Spectral gap of a quantum graph with ten vertices and 18 wires

The wires are AB, BC, BE, BI, DG of length 1; AG, CD, DH, DJ, EF, FH, GH, GI, HJ of length 2; AF, AJ, CI, EG of length 4. The Hamiltonian is −d²/dx², with ψ continuous and outgoing slopes that add up to zero at each vertex, so λ₁ = 0. Bound the gap λ₂. Then enclose the next levels.

Bounds are rounded outwards (lower ones down, upper ones up). Percentages and ratios come from the printed bounds.

No single cut disconnects the graph, so rearrangement compares it with a ring of the same length 39: λ₂ ≥ 4π²/1521 ≥ 0.0259.

From above, take ψ linear on each wire, with A = −1, B = −5, C = −6, D = 3, E = −4, F = 1, G = 0, H = 6, I = −7, J = 9.

wire | ℓ | ∫ψ′² | ∫ψ | ∫ψ²
AB | 1 | 16 | −3 | 31/3
AF | 4 | 1 | 0 | 4/3
AG | 2 | 1/2 | −1 | 2/3
AJ | 4 | 25 | 16 | 292/3
BC | 1 | 1 | −11/2 | 91/3
BE | 1 | 1 | −9/2 | 61/3
BI | 1 | 4 | −6 | 109/3
CD | 2 | 81/2 | −3 | 18
CI | 4 | 1/4 | −26 | 508/3
DG | 1 | 9 | 3/2 | 3
DH | 2 | 9/2 | 9 | 42
DJ | 2 | 18 | 12 | 78
EF | 2 | 25/2 | −3 | 26/3
EG | 4 | 4 | −8 | 64/3
FH | 2 | 25/2 | 7 | 86/3
GH | 2 | 18 | 6 | 24
GI | 2 | 49/2 | −7 | 98/3
HJ | 2 | 9/2 | 15 | 114
all | 39 | 787/4 | −1/2 | 2209/3

With its mean removed, λ₂ ≤ (787/4)/(2209/3 − (−1/2)²/39) = 10231/38289 ≤ 0.2673.

On all such functions, ∫ψ′² − 0.24∫ψ² has the diagonal (1.12, 3.68, 1.19, 1.94, 1.19, 0.61, 1.87, 1.36, 1.19, 0.61) and the off-diagonals −1.04 for ℓ = 1, −0.58 for ℓ = 2 and −0.41 for ℓ = 4. Of its pivots 1.12, 2.71, 0.792, 1.51, 0.535, −0.885, 2.72, 1.75, 0.844, 0.214, one is negative, so these functions' gap exceeds 0.24. The rest of a general ψ vanishes at the vertices, adds its energy without a cross term, and costs at least π²/16. By Cauchy–Schwarz, 1/λ₂ ≤ 1/0.24 + 16/π², so λ₂ ≥ 0.1727. Dividing the wires into equal elements, the same two arguments give:

length | nodes | lower | upper | width/upper | time
1 | 31 | 0.2198 | 0.2249 | 2.3% | 2 ms
1/2 | 70 | 0.2205 | 0.2218 | 0.59% | 3 ms
1/4 | 148 | 0.22072 | 0.22104 | 0.14% | 10 ms
1/8 | 304 | 0.220765 | 0.220843 | 0.035% | 70 ms

On a wire of length ℓ, a solution of energy k² is fixed by its end values, which allows an exact count. The number of levels below k² is Σ⌊kℓ/π⌋ plus the number of negative Gaussian pivots of the vertex matrix with diagonal Σ cot kℓ and off-diagonals −1/sin kℓ.

Here every kℓ is below π, so only the pivots count.

k | pivots, A to J | count
0.46987 | 2.06, 5.51, 1.50, 3.14, 0.801, −5.01, 4.57, 3.23, 0.947, 4.7×10⁻⁵ | 1
0.46988 | 2.06, 5.51, 1.50, 3.14, 0.801, −5.01, 4.57, 3.23, 0.946, −0.00029 | 2

The count alone gives 0.2207778 ≤ λ₂ ≤ 0.2207873, and its lower bound is 8.5 times the first one.

The same count encloses the next levels, here beside Friedlander's lower bound (nπ/78)² and the levels ((n − 1)π/39)² of an interval, which are no bound in general.

n | Friedlander | interval | lower | upper
3 | 0.0146 | 0.0260 | 0.2579 | 0.2580
4 | 0.0259 | 0.0584 | 0.3451 | 0.3452
5 | 0.0405 | 0.104 | 0.4137 | 0.4138
6 | 0.0584 | 0.162 | 0.5723 | 0.5724
7 | 0.0794 | 0.234 | 0.7485 | 0.7486
8 | 0.103 | 0.318 | 0.8890 | 0.8891
9 | 0.131 | 0.415 | 1.006 | 1.007
10 | 0.162 | 0.526 | 1.147 | 1.148
11 | 0.196 | 0.649 | 1.437 | 1.438
12 | 0.233 | 0.785 | 1.486 | 1.487